Local-energy lower bounds in the M = 0⁻ sector of charges −2, −1, +3 with masses 4, 1, ∞ in a plane

Particles 1, 2 and 3 have charges −2, −1, +3 and masses 4, 1, ∞, and move in a continuous plane, with 1/r potentials. With ħ = 1,
H = p₁²/8 + p₂²/2 − 6/r₁ − 3/r₂ + 2/r₁₂,
where r₁ and r₂ are measured from particle 3.
The M = 0⁻ sector has angular momentum 0 and odd parity under reflection. It has no s orbitals, so its continuum starts at E∞ = −32, the 2p energy of the pair (1, 3). Bound the bottom E₁ of its spectrum from below without knowing any higher level, with gaps relative to the binding energy B = E∞ − E₁.

Bounds and the final range are rounded outwards (lower ends down, upper ends up). Gaps come from the printed numbers.

Barta's inequality. Every function of the sector is A times a function of r₁, r₂, r₁₂, with A = x₁y₂ − y₁x₂. Take φ = N exp(−S) with N = A, which needn't be normalizable. Writing ψ = φf gives ⟨H⟩ = ∫ |φ|² Σᵢ|∇ᵢf|²/(2mᵢ) + ⟨Hφ/φ⟩, so E₁ is at least the infimum of the local energy Hφ/φ = V + Σᵢ(ΔᵢS − |∇ᵢS|² + 2∇ᵢS·∇ᵢN/N)/(2mᵢ), as the kinetic energy annihilates N. The poles of the potential V cancel if S's slope in each distance is exactly that pair's reduced mass times its attraction, divided by ½ (in a plane) plus the order of N's zero where that pair meets, here 4 × 6/1.5, 1 × 3/1.5 and −0.8 × 2/1.5. That gives S₀ = 16r₁ + 2r₂ − (16/15)r₁₂ and, with θᵢ the angle at particle i,
Hφ/φ = −1562/45 + (64/15) cos θ₁ + (32/15) cos θ₂.
This is least on a straight line, since a stationary triangle would need all three cosines' coefficients to share a strict sign. With particle 1, 2 or 3 in the middle it is −1658/45, −1466/45 or −1274/45, so E₁ ≥ −1658/45. Dropping the repulsion gives −34, which is better. From above, 111 Hylleraas terms give E₁ ≤ −32.2245, which sets the scale B ≈ 0.2245.

Cubic corrections. Take S = S₀ + P/(ℓ² + r₁² + r₂²) with ℓ = 0.2, where the cubic P leaves those slopes unchanged wherever two particles meet. Hφ/φ is concave in P, so the best P solves a convex problem. Its terms were dropped one at a time, always the one least missed on a sample of triangles. The table admits them in the reverse order, and gives the best bound so far:
term added | E₁ ≥ | gap/B
r₂(r₁² − r₁₂²) | −1658/45 | 21
r₂² | −35.26 | 14
r₁³ | −33.078 | 3.8
r₂³ | −32.976 | 3.3
r₁² | −32.537 | 1.4
r₁₂³ | −32.524 | 1.3
[r₁r₂(r₁ + r₂ − r₁₂) + r₁₂(r₁² + r₂²)/2] | −32.356 | 0.59
r₁(r₂² − r₁₂²) | −32.3175 | 0.41
r₁₂² | −32.3081 | 0.37
r₁₂(r₁² − r₂²) | −32.308 | 0.37
With all the terms, ℓ = 0.4 gives −32.3222, ℓ = 0.9 gives −32.535 and ℓ = 2 gives −33.003.

Certificates. Clearing denominators turns Hφ/φ − E into a polynomial of degree 11, and its Bernstein coefficients are checked to be nonnegative on boxes of size and shape that cover all triangles, however large. With P's coefficients rounded, which can cost a little,
P = 0.54r₂² − 0.76r₂(r₁² − r₁₂²) proves E₁ ≥ −35.28;
P = 0.068r₂² − 3r₁³ − 0.53r₂(r₁² − r₁₂²) proves E₁ ≥ −33.101;
P = 0.7259r₁² + 0.516r₂² − 1.403r₁³ − 0.903r₂³ − 0.3185r₁₂³ − 0.9234r₂(r₁² − r₁₂²) + 0.3355[r₁r₂(r₁ + r₂ − r₁₂) + r₁₂(r₁² + r₂²)/2] proves E₁ ≥ −32.36. On a few triangles, the local energy of S₀ compares as follows with that for the last P, whose three parts use the unrounded slopes:
r₁, r₂, r₁₂ | Hφ/φ for S₀ | S's three slopes | V | terms linear in S | quadratic term | Hφ/φ
0.07, 0.14, 0.14 | −31.78 | 16.7, 2.96, −0.783 | −92.86 | 109.31 | −36.81 | −20.36
0.07, 0.35, 0.42 | −28.31 | 16.0, 1.76, −0.373 | −89.52381 | 89.28940 | −31.40394 | −31.63835
0.14, 0.07, 0.07 | −32.58 | 16.9, 2.47, −0.986 | −57.143 | 70.977 | −37.695 | −23.861
0.14, 0.21, 0.28 | −29.91 | 16.1, 2.49, −0.734 | −50.00 | 52.89 | −32.04 | −29.15
0.14, 0.7, 0.7 | −32.19 | 15.9, 1.07, −0.176 | −44.29 | 43.90 | −31.83 | −32.22
0.28, 0.35, 0.07 | −36.84 | 15.5, 1.66, −0.895 | −1.43 | 3.75 | −34.07 | −31.75
0.35, 0.14, 0.28 | −31.43 | 15.1, 2.29, −1.04 | −31.43 | 31.84 | −28.82 | −28.41
0.42, 0.56, 0.7 | −30.44 | 14.9, 1.87, −0.578 | −16.78571 | 15.47137 | −27.49885 | −28.81319

What holds the cubic bound down at ℓ = 0.2. The dual optimum (uncertified) is a distribution over the triangles where Hφ/φ is least. Each row merges nearby triangles and shows the heaviest:
weight | r₁, r₂, r₁₂
76% | infinitely large, as ≈ 0 : 1.00 : 1.00 (flat)
19% | 0.121, 0.465, 0.512
4% | 0.102, 0.427, 0.325 (flat)
1% | all others

Higher degrees. Take S = S₀ + P/(ℓ² + r₁² + r₂²)ⁿ, with P of degree 2n + 1 and ℓ from a coarse scan:
n | coefficients | ℓ | E₁ ≥ | gap/B | seconds
1 | 10 | 0.2 | −32.308 | 0.37 | 1
2 | 40 | 2 | −32.328 | 0.46 | 10
3 | 98 | 2 | −32.2498 | 0.11 | 100
n = 2 gains nothing. That reflects the search and its choice of ℓ, since at equal ℓ its functions include those of lower n.
At n = 3 the proof falls short of the optimum on sampled triangles by over 15% of the gap, so these functions may allow a better bound.
So −32.2498 ≤ E₁ ≤ −32.2245. The binding energy lies between 0.2245 and 0.2498.